A particle in a wavy disc with the harmonics 1 and 4

A hard wall follows (ρ cos t, ρ sin t), with ρ = 1 + 0.15 cos t + 0.05 cos 4t. Bound the lowest eigenvalue λ of the continuum −∇² inside.

Bounds, including those on the sums u and v, are rounded outwards (lower ones down, upper ones up). Percentages come from the printed bounds.

The area is 1.0125π, so Faber–Krahn gives λ ≥ 5.711. In polar coordinates, these two sums solve −∇²ψ = k²ψ exactly, for k = 2.36 and 2.44:

u = J₀(2.36r) + 0.35 J₁(2.36r) cos θ + 0.03 J₂(2.36r) cos 2θ + 0.91 J₄(2.36r) cos 4θ
v = J₀(2.44r) + 0.39 J₁(2.44r) cos θ + 0.01 J₂(2.44r) cos 2θ − 0.07 J₃(2.44r) cos 3θ + 0.83 J₄(2.44r) cos 4θ

Along the part of the wall that symmetry doesn't repeat, with each term rounded to four decimals and left out if that gives zero:

t | r | u on the wall | v on the wall
0° | 1.200 | −0.1980 + 0.1396 + 0.0144 + 0.1006 = 0.0566 | −0.2347 + 0.1425 + 0.0048 − 0.0207 + 0.1018 = −0.0063
15° | 1.170 | −0.1688 + 0.1428 + 0.0123 + 0.0464 = 0.0327 | −0.2069 + 0.1474 + 0.0042 − 0.0140 + 0.0470 = −0.0223
30° | 1.105 | −0.1004 + 0.1421 + 0.0069 − 0.0386 = 0.0100 | −0.1407 + 0.1496 + 0.0023 − 0.0392 = −0.0280
45° | 1.056 | −0.0446 + 0.1235 − 0.0665 = 0.0124 | −0.0858 + 0.1316 + 0.0114 − 0.0677 = −0.0105
60° | 1.050 | −0.0374 + 0.0879 − 0.0066 − 0.0326 = 0.0113 | −0.0787 + 0.0938 − 0.0023 + 0.0160 − 0.0332 = −0.0044
75° | 1.064 | −0.0536 + 0.0448 − 0.0116 + 0.0340 = 0.0136 | −0.0948 + 0.0476 − 0.0040 + 0.0116 + 0.0347 = −0.0049
90° | 1.050 | −0.0374 − 0.0133 + 0.0652 = 0.0145 | −0.0787 − 0.0045 + 0.0664 = −0.0168
105° | 0.986 | 0.0408 − 0.0484 − 0.0109 + 0.0263 = 0.0078 | −0.0008 − 0.0524 − 0.0037 − 0.0099 + 0.0269 = −0.0399
120° | 0.900 | 0.1530 − 0.0990 − 0.0057 − 0.0192 = 0.0291 | 0.1126 − 0.1085 − 0.0020 − 0.0113 − 0.0196 = −0.0288
135° | 0.844 | 0.2287 − 0.1429 − 0.0305 = 0.0553 | 0.1899 − 0.1578 − 0.0069 − 0.0313 = −0.0061
150° | 0.845 | 0.2271 − 0.1749 + 0.0053 − 0.0153 = 0.0422 | 0.1883 − 0.1932 + 0.0018 − 0.0157 = −0.0188
165° | 0.880 | 0.1797 − 0.1929 + 0.0096 + 0.0177 = 0.0141 | 0.1398 − 0.2121 + 0.0033 + 0.0076 + 0.0182 = −0.0432
180° | 0.900 | 0.1530 − 0.1980 + 0.0114 + 0.0383 = 0.0047 | 0.1126 − 0.2170 + 0.0039 + 0.0113 + 0.0393 = −0.0499

A fine grid with a bound on the second derivative proves u ≥ 0.0047 and v ≤ −0.0043 on the whole wall. As v(0) = 1, a nodal domain of v lies inside, so λ ≤ 2.44² = 5.9536. If u were negative somewhere inside, that nodal domain would have the level 2.36², and so by Faber–Krahn an area of at least 1.038π. The area 1.0125π is too small. So u is positive, and by Barta λ ≥ 2.36² = 5.5696, which falls short of the first bound. Linear programs for the coefficients, which must leave a margin for the gaps in the grid, give:

highest order | lower | upper | gap/upper | time
0 | 4.01 | 8.25 | 51% | 0.2 s
1 | 5.14 | 6.34 | 19% | 0.3 s
2 | 5.19 | 6.34 | 18% | 0.4 s
4 | 5.63 | 5.91 | 4.7% | 0.5 s
7 | 5.739 | 5.809 | 1.2% | 0.7 s
11 | 5.767 | 5.780 | 0.22% | 1.1 s
17 | 5.7720 | 5.7748 | 0.048% | 1.5 s

The best lower bound, 5.7720, beats Faber–Krahn by 1.1%.